The ground-state spin of Cr₉ as a polyhedron of 4 triangles, 2 quadrilaterals and 2 pentagons

All 9 sites are Cr³⁺ (s = 3/2). H = Σ J Sᵢ·Sⱼ over 15 bonds (model values, cm⁻¹):
J = 20 on 1–5, 2–7, 3–4, 4–5, 4–9, 5–6, 7–8
J = 16 on 1–7, 3–7, 6–7, 7–9
J = 12 on 1–2, 2–3, 6–8, 8–9
Without diagonalizing, which total spin from 1/2 to 27/2 has the least energy E(S)? M is the total Sᶻ.

Bounds are rounded outwards (lower ones down, upper ones up). Differences and the percentage come from the printed bounds.

Lieb–Mattis fails on the loop 1–2–7–1, with its 3 antiferromagnetic bonds. A best collinear state turns 3, 5, 7, 9 down and frustrates 1–2, 3–7, 6–8, 7–9, for an energy −567 + 2×126 = −315 and |M| = 3/2.

S(A) sums the spins on the sites A, and a ⊗ b → c gives the sizes of two spins and of their sum. In a coupled state Sᵢ acts as gᵢS(A) (projection theorem), with g = 1 at first. Joining A to B adds the energy K times the product S(A)·S(B), where K = Σ J gᵢgⱼ over the bonds between them:
  Align S(1,6) to 3: g = 1/2.
  Align S(2,8) to 3: g = 1/2.
  Align S(3,9) to 3: g = 1/2.
  S(1,6) with S₅, 3 ⊗ 3/2 → 3/2: product (3.75 − 12 − 3.75)/2 = −6, K = 2×20×(1/2) = 20, energy −120; g scales by (12 − 6)/3.75 = 8/5 and −3/5.
  S(3,9) with S₄, 3 ⊗ 3/2 → 3/2: product (3.75 − 12 − 3.75)/2 = −6, K = 2×20×(1/2) = 20, energy −120; g scales by (12 − 6)/3.75 = 8/5 and −3/5.
  S(1,5,6) with S(3,4,9), 3/2 ⊗ 3/2 → 3: product (12 − 3.75 − 3.75)/2 = 2.25, K = 20×(−3/5)×(−3/5) = 7.2, energy 16.2; g scales by 1/2 and 1/2.
  S(1,3,4,5,6,9) with S(2,8), 3 ⊗ 3 → 3: product (12 − 12 − 12)/2 = −6, K = 4×12×(2/5)×(1/2) = 9.6, energy −57.6; g scales by 1/2 and 1/2.
  S(1…6,8,9) with S₇, 3 ⊗ 3/2 → 3/2: product (3.75 − 12 − 3.75)/2 = −6, K = 4×16×(1/5) + 2×20×(1/4) = 22.8, energy −136.8.
So min E ≤ −2×120 + 16.2 − 57.6 − 136.8 = −418.2, with S = 3/2. A matrix-product state certifies E(3/2) ≤ −434.4. Any sector with a lower bound above that is out.

Split H − 100M into solvable pieces, whose minima add up to a lower bound. M′ is a piece's own M:
  2 S₁·S₂ − 6M′ is least at 3/2 ⊗ 3/2 → 2: 2×(−0.75) − 6×2 = −13.5; likewise S₂·S₃, S₆·S₈ and S₈·S₉
  20 S₄·S₅ − 31M′ is least at 3/2 ⊗ 3/2 → 1: 20×(−2.75) − 31×1 = −86
  20 S₄·S(3,9) − 69M′ is least at 3/2 ⊗ 3 → 5/2: 20×(−3.5) − 69×(5/2) = −242.5; likewise S₅·S(1,6)
  6 S₇·S(1,3,6,9) is least at 3/2 ⊗ 6 → 9/2: 6×(−10.5) = −63
  5 S(1,2,7)² − 25M′ is least at spin 3/2: 5×3.75 − 25×(3/2) = −18.75; likewise S(2,3,7)², S(6,7,8)² and S(7,8,9)²
Bonds in several pieces get their full J: 10 + 2 = 12 on 1–2; 10 + 6 = 16 on 1–7; 2×10 = 20 on 2–7 (and bonds equivalent by symmetry). The pieces' fields total 69 + 25 + 6 = 100 on 1, 3, 6, 9; 2×25 + 2×6 = 62 on 2, 8; 69 + 31 = 100 on 4, 5; 4×25 = 100 on 7. The field missing on single spins costs at most 2×38×(3/2) = 114. Subtract the squares' s(s+1) terms, 225. The sum is −4×13.5 − 86 − 2×242.5 − 63 − 4×18.75 − 114 − 225 = −1102, so at M = S, E(S) ≥ −1102 + 100S. That reaches −434.4 at S ≈ 6.68, and excludes S ≥ 15/2.

A moment bound minimizes ⟨H⟩ requiring only ⟨O†O⟩ ≥ 0 for spin polynomials O of a given degree (at degree 3, scalars and vectors on connected sites), and that S² acts as S(S+1) in the moments used. Optimality adds two facts about a sector's lowest state: ⟨[H, Sᵢ·Sⱼ×Sₖ]⟩ = 0, and ⟨[O, [H, O]]⟩ ≥ 0 for O = Σ c Sᵢ·Sⱼ. Certified bounds on E(S) (costs are for S = 3/2), with a dash where one wasn't run:
S | multiplets | degree 1 (13 moments, <0.1 s) ≥ | degree 2 (204, 0.1 s) ≥ | + optimality (204, 0.2 s) ≥ | + degree 3 (1182, 2 s) ≥ | trial ≤
1/2 | 2400 | −550.60 | −441.15 | −439.51 | −434.63 | −431.19
3/2 | 4269 | −560.09 | −443.94 | −442.49 | −438.12 | −434.40
5/2 | 5256 | −562.28 | −439.61 | −438.15 | −434.21 | −430.18
7/2 | 5300 | −557.70 | −428.30 | – | – | –
9/2 | 4600 | −546.38 | −409.92 | – | – | –
11/2 | 3501 | −528.33 | −383.38 | – | – | –
13/2 | 2352 | −503.52 | −340.72 | – | – | –
The spins not listed are already excluded.

Degree 1 removes none; degree 2 removes S = 7/2 to 13/2; optimality removes none; degree 3 removes S = 5/2. E(3/2) is enclosed to 3.72 cm⁻¹ (0.86% of 434.4). The bounds don't decide between S = 1/2 and 3/2. The trial energy for S = 1/2 is 3.21 cm⁻¹ above that for 3/2, and E(1/2) is enclosed to 3.44.

Uncertified mean ⟨Sᶻᵢ⟩ at M = S = 3/2 in the last relaxation (trial state in brackets): 0.39 (0.31) on {1,3,6,9}, 0.61 (0.73) on {2,8}, −0.21 (−0.18) on {4,5}, −0.86 (−0.85) on {7}. Over all sites they add up to M, apart from rounding.